Two coupled potential curves

(a) A particle on the line with two internal states has H = −d²/dx² + [[V₁, C], [C, V₂]] (ħ²/2m = 1), with V₁ = x² + 4x, V₂ = x² + 4 and C = 3. Enclose its lowest energy E₀.
(b) As in (a), with C = 5.

Bounds are rounded outwards (lower ones down, upper ones up). Gaps and percentages come from the rounded numbers as printed.

(a) Each channel obeys −d²/dx² ≥ W′ − W² with a W of its own. So with Uᵢ = Vᵢ + Wᵢ′ − Wᵢ², H ≥ E if U₁ > E and (U₁ − E)(U₂ − E) ≥ C² everywhere.

The uncoupled oscillators' W₁ = x + 2 and W₂ = x give the constants −3 and 5, so E₀ ≥ 1 − √(4² + 9) = −4.

Take W₁ = W₂ = 5x/6 + 3/2, and E = −63/16. Then
  U₁ − E = 11x²/36 + 3x/2 + 121/48 = (11/36)(x + 27/11)² + 359/528
  U₂ − E = 11x²/36 − 5x/2 + 313/48
  (U₁ − E)(U₂ − E) − C² = 121x⁴/1296 − 11x³/36 − 853x²/864 + 167x/48 + 17137/2304 = (121/1296)(x² − 18x/11 − 33/4)² + (131/432)(x + 207/131)² + 2051/6288
so E₀ ≥ −63/16 > −3.938.

Upper bound. Put exp(−a(x − bᵢ)²/2) in channel i, with overlap exp(−a(b₁ − b₂)²/4). For a = 1, b₁ = −11/6 and b₂ = −3/2, the channels' energies are 1/2 + 1/2 − 143/36 = −107/36 and 1/2 + 1/2 + 25/4 = 29/4, and their coupling is 3e^(−1/36). So E₀ ≤ 77/36 − √((46/9)² + 9e^(−1/18)) < −3.746.

So −3.938 ≤ E₀ ≤ −3.746, a gap of 20% of the height above the lower adiabatic curve's minimum (0.968). Numerically (uncertified) E₀ ≈ −3.7517. On the same scale the lower bounds −4.000 and −3.938 miss it by 26% and 19%, and the upper by 0.59%.

(b) The uncoupled oscillators' W₁ = x + 2 and W₂ = x give the constants −3 and 5, so E₀ ≥ 1 − √(4² + 25) = 1 − √41 > −5.4032.

Take W₁ = W₂ = 5x/6 + 17/12, and E = −81/16. Then
  U₁ − E = 11x²/36 + 59x/36 + 35/9 = (11/36)(x + 59/22)² + 893/528
  U₂ − E = 11x²/36 − 85x/36 + 71/9
  (U₁ − E)(U₂ − E) − C² = 121x⁴/1296 − 143x³/648 − 13x²/48 + 607x/162 + 460/81 = (x + 2)²[(121/1296)(x − 35/11)² + 1897/5616] + (841/1872)(x + 32/29)²
so E₀ ≥ −81/16 = −5.0625.

For a = 1, b₁ = −7/4 and b₂ = −3/2, the channels' energies are 1/2 + 1/2 − 63/16 = −47/16 and 1/2 + 1/2 + 25/4 = 29/4, and their coupling is 5e^(−1/64). So E₀ ≤ 69/32 − √((163/32)² + 25e^(−1/32)) < −4.9273.

So −5.0625 ≤ E₀ ≤ −4.9273, a gap of 14% of the height above the lower adiabatic curve's minimum (0.941). Numerically (uncertified) E₀ ≈ −4.92918. On the same scale the lower bounds −5.4032 and −5.0625 miss it by 50% and 14%, and the upper by 0.20%.